Ising sawtooth chain, with J₁, J₂, J₃, J₄ and h

Each cell of an infinite sawtooth chain has spins a and b, each ±1. A prime marks a spin of the previous cell, and a double prime one of the cell before that. The energy is the sum over cells of w = J₁aa′ + J₂(ab + ab′) + J₃aa″ + J₄bb″ − h(a + b). Bound the least energy per cell, E₀, over all sequences, for (J₁, J₂, J₃, J₄, h) = (2, 2, 2, 2, 1), (6, 3, 2, 5, 5) and (6, 4, 1, 4, 5).

Write a cell (a, b) as U = ++, X = +−, Y = −+ or D = −−. A sequence is a walk v → v′ on 16 states, the last two cells, and w(x) is the cost of appending x. For any function u, u(v′) − u(v) telescopes, so E₀ ≥ min [w + u(v′) − u(v)] over all steps. Any cycle's mean cost is an upper bound, and the best u reaches the minimum mean cycle.

For (2, 2, 2, 2, 1), no step is cheaper than appending Y to XU, so E₀ ≥ −2 − 4 − 2 − 2 = −10. Let fₖ(v) = min [w + fₖ₋₁(v′)], with f₀ = 0, be the least cost of k steps from v.

v | w(U) | w(X) | w(Y) | w(D) | f₁ | f₂ | f₃ | f₄
UU | 8 | 2 | −6 | −4 | −6 | −10 | −16 | −24
UX | 4 | −2 | −2 | 0 | −2 | −8 | −14 | −20
UY | 4 | −2 | −2 | 0 | −2 | −10 | −14 | −24
UD | 0 | −6 | 2 | 4 | −6 | −10 | −20 | −22
XU | 4 | 6 | −10 | 0 | −10 | −12 | −20 | −24
XX | 0 | 2 | −6 | 4 | −6 | −12 | −18 | −24
XY | 0 | 2 | −6 | 4 | −6 | −12 | −18 | −24
XD | −4 | −2 | −2 | 8 | −4 | −10 | −16 | −20
YU | 4 | −2 | −2 | 0 | −2 | −6 | −12 | −20
YX | 0 | −6 | 2 | 4 | −6 | −12 | −18 | −24
YY | 0 | −6 | 2 | 4 | −6 | −12 | −18 | −24
YD | −4 | −10 | 6 | 8 | −10 | −14 | −24 | −26
DU | 0 | 2 | −6 | 4 | −6 | −8 | −16 | −20
DX | −4 | −2 | −2 | 8 | −4 | −14 | −16 | −24
DY | −4 | −2 | −2 | 8 | −4 | −8 | −14 | −20
DD | −8 | −6 | 2 | 12 | −8 | −14 | −20 | −24

Cutting the walk into free pieces of k steps gives E₀ ≥ min fₖ/k = −10, −7, −8, −13/2. Karp's algorithm finds the cycle (UYDX), which gives E₀ ≤ −6, leaving gaps of 22%, 5.6%, 11%, 2.8%. Gaps are relative to the full range of the energy per cell, from the minimum to the maximum mean cycle, 18. Take u = min [fₖ + 6k] over k = 0 to 4. Then no excess Δ = w + u(v′) − u(v) + 6 is negative:

v | u | Δ(U) | Δ(X) | Δ(Y) | Δ(D)
UU | 0 | 14 | 8 | 0 | 0
UX | 0 | 6 | 4 | 4 | 6
UY | 0 | 10 | 4 | 4 | 0
UD | −2 | 8 | 0 | 10 | 10
XU | −4 | 14 | 16 | 0 | 8
XX | 0 | 2 | 8 | 0 | 10
XY | 0 | 6 | 8 | 0 | 4
XD | 0 | 2 | 2 | 4 | 12
YU | 0 | 10 | 4 | 4 | 4
YX | 0 | 2 | 0 | 8 | 10
YY | 0 | 6 | 0 | 8 | 4
YD | −6 | 8 | 0 | 18 | 18
DU | 0 | 6 | 8 | 0 | 8
DX | −2 | 0 | 6 | 6 | 16
DY | 0 | 2 | 4 | 4 | 8
DD | −2 | 0 | 0 | 10 | 18

Δ vanishes along DX → XU → UY → YD → DX, which repeats (UYDX), so E₀ = −J₂ − J₃ − J₄ = −6. The only other such cycle, (XXYY), shares no state with it, so there is no residual entropy. Now vary J₂ alone. As E₀ is concave, certificates at the crossings and limits (not shown) prove the whole table.

a ground state | E₀ | range
(U) | 4 + 2J₂ | J₂ ≤ −8
(UUDD) | J₂ − 4 | −8 ≤ J₂ ≤ 0
(UYDX) | −4 − J₂ | 0 ≤ J₂ ≤ 8
(UYYXX) | (−12 − 6J₂)/5 | 8 ≤ J₂ ≤ 21/2
(X) | 6 − 2J₂ | J₂ ≥ 21/2

For (6, 3, 2, 5, 5), no step is cheaper than appending U to DD, so E₀ ≥ −6 − 2 − 5 − 10 = −23.

v | w(U) | w(X) | w(Y) | w(D) | f₁ | f₂ | f₃ | f₄ | f₅ | f₆ | f₇ | f₈
UU | 9 | 3 | −9 | −3 | −9 | −18 | −29 | −48 | −57 | −64 | −77 | −90
UX | 3 | −3 | −3 | 3 | −3 | −16 | −31 | −40 | −47 | −60 | −73 | −82
UY | −3 | −9 | 3 | 9 | −9 | −16 | −29 | −42 | −51 | −58 | −71 | −86
UD | −9 | −15 | 9 | 15 | −15 | −26 | −45 | −54 | −61 | −74 | −87 | −96
XU | −1 | 13 | −19 | 7 | −19 | −28 | −35 | −48 | −61 | −70 | −77 | −90
XX | −7 | 7 | −13 | 13 | −13 | −26 | −35 | −42 | −55 | −70 | −79 | −86
XY | −13 | 1 | −7 | 19 | −13 | −20 | −27 | −40 | −57 | −66 | −73 | −86
XD | −19 | −5 | −1 | 25 | −19 | −34 | −43 | −50 | −63 | −76 | −85 | −92
YU | 5 | −1 | −5 | 1 | −5 | −14 | −25 | −44 | −53 | −60 | −73 | −86
YX | −1 | −7 | 1 | 7 | −7 | −20 | −33 | −42 | −49 | −62 | −77 | −86
YY | −7 | −13 | 7 | 13 | −13 | −20 | −33 | −46 | −55 | −62 | −75 | −90
YD | −13 | −19 | 13 | 19 | −19 | −30 | −49 | −58 | −65 | −78 | −91 | −100
DU | −5 | 9 | −15 | 11 | −15 | −24 | −31 | −44 | −57 | −66 | −73 | −86
DX | −11 | 3 | −9 | 17 | −11 | −30 | −39 | −46 | −59 | −72 | −81 | −88
DY | −17 | −3 | −3 | 23 | −17 | −22 | −31 | −42 | −61 | −70 | −77 | −90
DD | −23 | −9 | 3 | 29 | −23 | −38 | −47 | −54 | −67 | −80 | −89 | −96

So E₀ ≥ min fₖ/k = −23, −19, −49/3, −29/2, −67/5, −40/3, −13, −25/2. Karp's algorithm finds the cycle (UYXXYUDX), which gives E₀ ≤ −43/4, leaving gaps of 31%, 21%, 14%, 9.4%, 6.7%, 6.5%, 5.7%, 4.4%. Gaps are relative to the full range, 159/4. Take u = min [fₖ + (43/4)k] over k = 0 to 8. Then no excess Δ = w + u(v′) − u(v) + 43/4 is negative:

v | u | Δ(U) | Δ(X) | Δ(Y) | Δ(D)
UU | −5 | 79/4 | 75/4 | 27/4 | 0
UX | 0 | 11/2 | 9/4 | 9/2 | 5/4
UY | 0 | 27/4 | 0 | 39/4 | 3
UD | −51/4 | 41/4 | 0 | 101/4 | 22
XU | −33/4 | 13 | 32 | 0 | 53/4
XX | −11/2 | 1 | 71/4 | 0 | 67/4
XY | −13/4 | 0 | 53/4 | 3 | 65/4
XD | −25/2 | 0 | 39/4 | 15 | 127/4
YU | −1 | 47/4 | 43/4 | 27/4 | 0
YX | −7/4 | 13/4 | 0 | 41/4 | 7
YY | −4 | 27/4 | 0 | 71/4 | 11
YD | −67/4 | 41/4 | 0 | 133/4 | 30
DU | −17/4 | 5 | 24 | 0 | 53/4
DX | −17/2 | 0 | 67/4 | 7 | 95/4
DY | −29/4 | 0 | 53/4 | 11 | 97/4
DD | −33/2 | 0 | 39/4 | 23 | 159/4

Δ vanishes along DX → XU → UY → YX → XX → XY → YU → UD → DX, which repeats (UYXXYUDX), so E₀ = (−2J₁ − 2J₂ − 4J₄ − h)/4 = −43/4. No other cycle ties. A cheapest fault, …(UYXXYUDX) UYXXUYXXYUDX (UYXXYUDX)…, pays 1 on XX → XU. Now vary h ≥ 0 alone.

a ground state | E₀ | range
(UYDX) | −10 | 0 ≤ h ≤ 2
(UYXXYUDX) | (−38 − h)/4 | 2 ≤ h ≤ 6
(UYXX) | (−16 − h)/2 | 6 ≤ h ≤ 10
(UYX) | (−19 − 2h)/3 | 10 ≤ h ≤ 16
(UUY) | (13 − 4h)/3 | 16 ≤ h ≤ 22
(U) | 19 − 2h | h ≥ 22

For (6, 4, 1, 4, 5), no step is cheaper than appending U to DD, so E₀ ≥ −6 − 1 − 4 − 10 = −21.

v | w(U) | w(X) | w(Y) | w(D) | f₁ | f₂ | f₃ | f₄ | f₅
UU | 9 | 3 | −11 | −1 | −11 | −20 | −29 | −46 | −55
UX | 1 | −5 | −3 | 7 | −5 | −18 | −31 | −40 | −47
UY | −3 | −9 | 1 | 11 | −9 | −16 | −29 | −42 | −51
UD | −11 | −17 | 9 | 19 | −17 | −28 | −45 | −54 | −61
XU | 1 | 11 | −19 | 7 | −19 | −28 | −35 | −48 | −61
XX | −7 | 3 | −11 | 15 | −11 | −26 | −35 | −42 | −55
XY | −11 | −1 | −7 | 19 | −11 | −20 | −29 | −38 | −55
XD | −19 | −9 | 1 | 27 | −19 | −36 | −45 | −52 | −65
YU | 7 | 1 | −9 | 1 | −9 | −18 | −27 | −44 | −53
YX | −1 | −7 | −1 | 9 | −7 | −20 | −33 | −42 | −49
YY | −5 | −11 | 3 | 13 | −11 | −18 | −31 | −44 | −53
YD | −13 | −19 | 11 | 21 | −19 | −30 | −47 | −56 | −63
DU | −1 | 9 | −17 | 9 | −17 | −26 | −33 | −46 | −59
DX | −9 | 1 | −9 | 17 | −9 | −28 | −37 | −44 | −57
DY | −13 | −3 | −5 | 21 | −13 | −22 | −31 | −40 | −57
DD | −21 | −11 | 3 | 29 | −21 | −38 | −47 | −54 | −67

So E₀ ≥ min fₖ/k = −21, −19, −47/3, −14, −67/5. Karp's algorithm finds the cycle (UYXX), which gives E₀ ≤ −21/2, leaving gaps of 27%, 22%, 13%, 8.9%, 7.3%. Gaps are relative to the full range, 79/2. Take u = min [fₖ + (21/2)k] over k = 0 to 5. Then no excess Δ = w + u(v′) − u(v) + 21/2 is negative:

v | u | Δ(U) | Δ(X) | Δ(Y) | Δ(D)
UU | −4 | 39/2 | 35/2 | 7/2 | 0
UX | 0 | 3 | 1/2 | 5 | 5/2
UY | 0 | 11/2 | 0 | 19/2 | 6
UD | −27/2 | 13/2 | 0 | 57/2 | 26
XU | −17/2 | 16 | 30 | 0 | 25/2
XX | −5 | 0 | 27/2 | 2 | 31/2
XY | −5/2 | 0 | 21/2 | 4 | 33/2
XD | −15 | 0 | 19/2 | 22 | 71/2
YU | −2 | 31/2 | 27/2 | 7/2 | 0
YX | −3/2 | 5/2 | 0 | 17/2 | 6
YY | −2 | 11/2 | 0 | 27/2 | 10
YD | −31/2 | 13/2 | 0 | 65/2 | 30
DU | −13/2 | 12 | 26 | 0 | 25/2
DX | −7 | 0 | 27/2 | 6 | 39/2
DY | −9/2 | 0 | 21/2 | 8 | 41/2
DD | −17 | 0 | 19/2 | 26 | 79/2

Δ vanishes along XX → XU → UY → YX → XX, which repeats (UYXX), so E₀ = (−2J₂ − 2J₄ − h)/2 = −21/2. No other cycle ties. A cheapest fault, …(UYXX) YUDXUYXX (UYXX)…, pays 2 on XX → XY. Now vary h ≥ 0 alone.

a ground state | E₀ | range
(UYXXYUDX) | (−36 − h)/4 | 0 ≤ h ≤ 4
(UYXX) | (−16 − h)/2 | 4 ≤ h ≤ 10
(UYX) | (−19 − 2h)/3 | 10 ≤ h ≤ 16
(UUY) | (13 − 4h)/3 | 16 ≤ h ≤ 22
(U) | 19 − 2h | h ≥ 22